Ground-state bootstrap of a soft mode with two components

On the whole of ℝ², with ħ = 1, H = ½(p_x² + p_y²) + V and
  V = 3(x² + y²) − 0.25(x² + y²)² + 2x²y² + 0.1(x² + y²)³ − (x + y).
Bound the ground energy E₀ on both sides.

Bounds, including derived ones, are rounded outwards (lower ones down, upper ones up). Widths, growth factors and percentages come from the printed numbers, and keep two significant digits.

Expanded, V = 0.1x⁶ + 0.3x⁴y² + 0.3x²y⁴ + 0.1y⁶ − 0.25x⁴ + 1.5x²y² − 0.25y⁴ + 3x² + 3y² − x − y. The ground state is invariant under (x, y) → (y, x). The partial derivatives of V are
  V_x = 0.6x⁵ + 1.2x³y² + 0.6xy⁴ − x³ + 3xy² + 6x − 1
  V_y = 0.6x⁴y + 1.2x²y³ + 0.6y⁵ + 3x²y − y³ + 6y − 1
Stationarity, ⟨[H, O]⟩ = 0, gives
  O = xp_x: ⟨p_x²⟩ = 0.6⟨x⁶⟩ + 1.2⟨x⁴y²⟩ + 0.6⟨x²y⁴⟩ − ⟨x⁴⟩ + 3⟨x²y²⟩ + 6⟨x²⟩ − ⟨x⟩
  O = p_x: 0.6⟨x⁵⟩ + 1.2⟨x³y²⟩ + 0.6⟨xy⁴⟩ − ⟨x³⟩ + 3⟨xy²⟩ + 6⟨x⟩ − 1 = 0
So E₀ = ⟨ε⟩, with ε = 0.4x⁶ + 1.2x⁴y² + 1.2x²y⁴ + 0.4y⁶ − 0.75x⁴ + 4.5x²y² − 0.75y⁴ + 6x² + 6y² − 1.5x − 1.5y.

Every state has ⟨O†O⟩ ≥ 0, and the ground state also has ⟨O†[H, O]⟩ ≥ 0, as O cannot lower its energy. For O = ∂_x + W, with a polynomial W, these are ⟨P⟩ ≥ 0 and ⟨N⟩ ≥ 0, where
  P = xV_x + W² − W_x, N = ½V_xx − 2WV_x + 0.5|∇W|², and likewise in the other variables.

From below:
  O = ∂_x − 0.4 + 2.5x − 0.01x² + 0.03xy + 0.02y² − 0.03x³ + 0.36xy² + 0.01y³: P₁ = 0.6009x⁶ + 1.1784x⁴y² − 0.0006x³y³ + 0.7296x²y⁴ + 0.0072xy⁵ + 0.0001y⁶ + 0.0006x⁵ − 0.0018x⁴y − 0.0084x³y² + 0.0214x²y³ + 0.015xy⁴ + 0.0004y⁵ − 1.1499x⁴ − 0.0006x³y + 4.8005x²y² + 0.0512xy³ + 0.0004y⁴ − 0.026x³ + 0.15x²y − 0.188xy² − 0.008y³ + 12.348x² − 0.024xy − 0.376y² − 2.98x − 0.03y − 2.34
  O = ∂_y − 0.4 + 2.5y + 0.02x² + 0.03xy − 0.01y² + 0.01x³ + 0.36x²y − 0.03y³: P₂ = 0.0001x⁶ + 0.0072x⁵y + 0.7296x⁴y² − 0.0006x³y³ + 1.1784x²y⁴ + 0.6009y⁶ + 0.0004x⁵ + 0.015x⁴y + 0.0214x³y² − 0.0084x²y³ − 0.0018xy⁴ + 0.0006y⁵ + 0.0004x⁴ + 0.0512x³y + 4.8005x²y² − 0.0006xy³ − 1.1499y⁴ − 0.008x³ − 0.188x²y + 0.15xy² − 0.026y³ − 0.376x² − 0.024xy + 12.348y² − 0.03x − 2.98y − 2.34
  ε − 0.494P₁ − 0.494P₂ − 0.001V_x − 0.001V_y = 0.103106x⁶ − 0.0035568x⁵y + 0.257448x⁴y² + 0.0005928x³y³ + 0.257448x²y⁴ − 0.0035568xy⁵ + 0.103106y⁶ − 0.001094x⁵ − 0.0071208x⁴y − 0.007622x³y² − 0.007622x²y³ − 0.0071208xy⁴ − 0.001094y⁵ − 0.182147x⁴ − 0.0249964x³y − 0.242894x²y² − 0.0249964xy³ − 0.182147y⁴ + 0.017796x³ + 0.015772x²y + 0.015772xy² + 0.017796y³ + 0.085832x² + 0.023712xy + 0.085832y² − 0.01906x − 0.01906y + 2.31392
This is 2.311 plus a sum of squares, whose exact Gram matrix has size 9.
Hence E₀ ≥ 2.311.

From above:
  O = ∂_x + 2.7x − 0.1xy + 0.1y² + 0.1x²y − 0.1y³: N₃ = −0.12x⁷y − 0.12x⁵y³ + 0.12x³y⁵ + 0.12xy⁷ + 0.12x⁶y − 0.12x⁵y² + 0.24x⁴y³ − 0.24x³y⁴ + 0.12x²y⁵ − 0.12xy⁶ − 3.24x⁶ + 0.2x⁵y − 6.48x⁴y² − 0.8x³y³ − 3.24x²y⁴ + 0.6xy⁵ − 0.2x⁴y + 0.2x³y² + 0.6x²y³ − 0.6xy⁴ + 6.905x⁴ − 1.2x³y − 14.41x²y² + 1.2xy³ + 0.345y⁴ − 0.01x³ + 1.42x²y − 1.19xy² − 0.26y³ − 33.895x² + 0.32xy + 1.725y² + 5.4x − 0.27y + 6.645
  O = ∂_y + 2.7y + 0.1x² − 0.1xy − 0.1x³ + 0.1xy²: N₄ = 0.12x⁷y + 0.12x⁵y³ − 0.12x³y⁵ − 0.12xy⁷ − 0.12x⁶y + 0.12x⁵y² − 0.24x⁴y³ + 0.24x³y⁴ − 0.12x²y⁵ + 0.12xy⁶ + 0.6x⁵y − 3.24x⁴y² − 0.8x³y³ − 6.48x²y⁴ + 0.2xy⁵ − 3.24y⁶ − 0.6x⁴y + 0.6x³y² + 0.2x²y³ − 0.2xy⁴ + 0.345x⁴ + 1.2x³y − 14.41x²y² − 1.2xy³ + 6.905y⁴ − 0.26x³ − 1.19x²y + 1.42xy² − 0.01y³ + 1.725x² + 0.32xy − 33.895y² − 0.27x + 5.4y + 6.645
  −ε − 0.203N₃ − 0.203N₄ − 0.089V_x − 0.089V_y = 0.25772x⁶ − 0.1624x⁵y + 0.77316x⁴y² + 0.3248x³y³ + 0.77316x²y⁴ − 0.1624xy⁵ + 0.25772y⁶ − 0.0534x⁵ + 0.109x⁴y − 0.2692x³y² − 0.2692x²y³ + 0.109xy⁴ − 0.0534y⁵ − 0.72175x⁴ + 1.35046x²y² − 0.72175y⁴ + 0.14381x³ − 0.31369x²y − 0.31369xy² + 0.14381y³ + 0.53051x² − 0.12992xy + 0.53051y² − 0.07539x − 0.07539y − 2.51987
This is −2.53 plus a sum of squares, whose exact Gram matrix has size 10.
Hence E₀ ≤ 2.53.

Give weight 1 to x and y and weight 3 to each momentum. Both conditions, for all O up to a total weight, and stationarity, for products of two such O, form a semidefinite program in the moments. Its least and greatest ⟨H⟩ bound E₀, and its duals are checked exactly. The width between the bounds is relative to the zero-point energy, E₀ − min V ≈ 2.50.

constraints | free moments | lower | upper | width | seconds
⟨V⟩ with position moments only | 15 | −0.1659 | none | — | 0.02
weight 3, without ⟨O†[H, O]⟩ ≥ 0 | 14 | 2.317 | none | — | 0.03
weight 3 (12 operators) | 19 | 2.317 | 2.397 | 0.032 | 0.06
weight 4 (21 operators) | 34 | 2.3305 | 2.3355 | 0.0020 | 0.1
weight 5 (33 operators) | 52 | 2.331882 | 2.33200 | 4.7×10⁻⁵ | 0.4
weight 6 (51 operators) | 70 | 2.33189677 | 2.3318984 | 6.5×10⁻⁷ | 1
weight 7 (75 operators) | 97 | 2.33189709 | 2.33189710 | 4.0×10⁻⁹ | 3

Trial states give E₀ ≤ 2.3359 (Hartree product) and E₀ ≤ 2.33189710 (44 oscillator states a variable). The bootstrap's upper bound passes the first at weight 4.

With constraints left out at weight 4, each bound's distance from the opposite end of the best interval, [2.33189709, 2.33189710], grows by the factor in brackets:

restriction | lower | upper
momenta appear in no product | 2.321 (×7.8) | 2.386 (×15)
no O above weight 3 mixes variables | 2.3224 (×6.8) | 2.369 (×10)
⟨O†O⟩ only without momenta | 1.27 (×760) | 2.394 (×17)
⟨O†[H, O]⟩ ≥ 0 only to weight 3, stationarity kept | 2.321 (×7.8) | 2.3413 (×2.6)
⟨O†O⟩ only to weight 3 | 2.317 (×11) | 2.392 (×17)

The same constraints bound other means. The further columns are uncertified.

mean of | certified at weight 4 | a loose optimum at weight 3, without ⟨O†[H, O]⟩ ≥ 0 | Hartree product state
x | [0.15188, 0.15260] | 0.16 | 0.15
x² | [0.2177, 0.2189] | 0.22 | 0.22
xy | [0.02042, 0.02115] | 0.021 | 0.023
x⁴ | [0.1408, 0.1460] | 0.15 | 0.14
p_x² | [1.2844, 1.2876] | 1.27 | 1.29

The covariance of x and y is in [−0.00287, −0.00191], so they are anticorrelated. O = x − y + 0.01x² − 0.01y² + 0.01x³ + 0.06x²y − 0.06xy² − 0.01y³ has zero mean, ⟨O[H, O]⟩ ≤ 0.9994 and ⟨O²⟩ ≥ 0.3936, so E₁ − E₀ ≤ 2.540 (diagonalization gives 2.531). A Gaussian with variances 0.19 and 0.19, centred at (0.15, 0.15), gives E₀ ≤ 2.33662, above the best upper bound by 0.19% of the zero-point energy.